A Delsarte–Yudin test of the axes through an eigenspace embedding of the affine polar graph VO⁺(8, 2) as a ground state of −ln r on ℝP¹¹⁹

N = 256 undirected axes in ℝ¹²⁰ act as classical particles. Two at an angle θ have the distance r = sin θ. The energy E sums −ln r over all 32640 pairs, and E₀ is its minimum. The candidate is the axes through the vertices of the affine polar graph VO⁺(8, 2), which is distance-regular with intersection array {135, 64; 1, 72}, projected on the eigenspace −9 of its adjacency matrix and normalized.

Bounds are rounded outwards (lower ones down, upper ones up).

A vertex has 135, 120 others at graph distances 1, 2. The eigenvalue equation for the inner products t_i at distance i reads 135t₁ = −9, 1 + 70t₁ + 64t₂ = −9t₁, so they are −1/15, 1/15. Their squares sum to 32/15 over all vertices, which confirms the dimension 256/(32/15) = 120. For axes these inner products are squared.

With t = cos²θ, a pair has f(t) = −½ ln(1 − t). The zonal polynomials of ℝP¹¹⁹ are P₁ = (120t − 1)/119, P₂ = (15128t² − 732t + 3)/14399, P₃ = (666624t³ − 78120t² + 1860t − 5)/590359, … Decimals are calculated from unrounded values, and then rounded.
t | partners n | f | P₁ | P₂ | P₃
1/225 | 255 | 0.002227175 | −1/255 | 329/104135625 | 3.0186×10⁻⁶
So E/N = ½ Σ n f = 0.2839648. The candidate's structure factors S_k = 1 + Σ n P_k are S₁ = 0, S₂ = 408704/408375, S₃ = 1.0008, so it's a 1-design. Any configuration's S_k are sums of squares, and for h = Σ c_k P_k,
2E/N = 256c₀ − h(1) + Σ n (f − h) + Σ_(k≥1) c_k S_k.
A bound needs h ≤ f and c₁, c₂, … ≥ 0.

Equality needs h to touch f at the candidate's value of t, tangentially. That takes degree 1, which the design's strength covers. At t = 1/225, f = 0.002227175 and f′ = 0.5022321, so the tangent is h = 0.0041803 + 0.4980469 P₁. The slack f − h = (t − 1/225)² f⁽²⁾(ξ)/2 is nonnegative, like every derivative of f.

Hence E₀/N ≥ (256c₀ − h(1))/2 ≈ (256 × 0.0041803 − 0.5022272)/2. Both slack sums vanish exactly on the candidate, so it is a ground state, and 0.283964 ≤ E₀/N ≤ 0.283965. Newton's products have no negative coefficient on P₁, P₂, …, so the proof works for every f with nonnegative derivatives: the candidate is universally optimal in Cohn and Kumar's sense.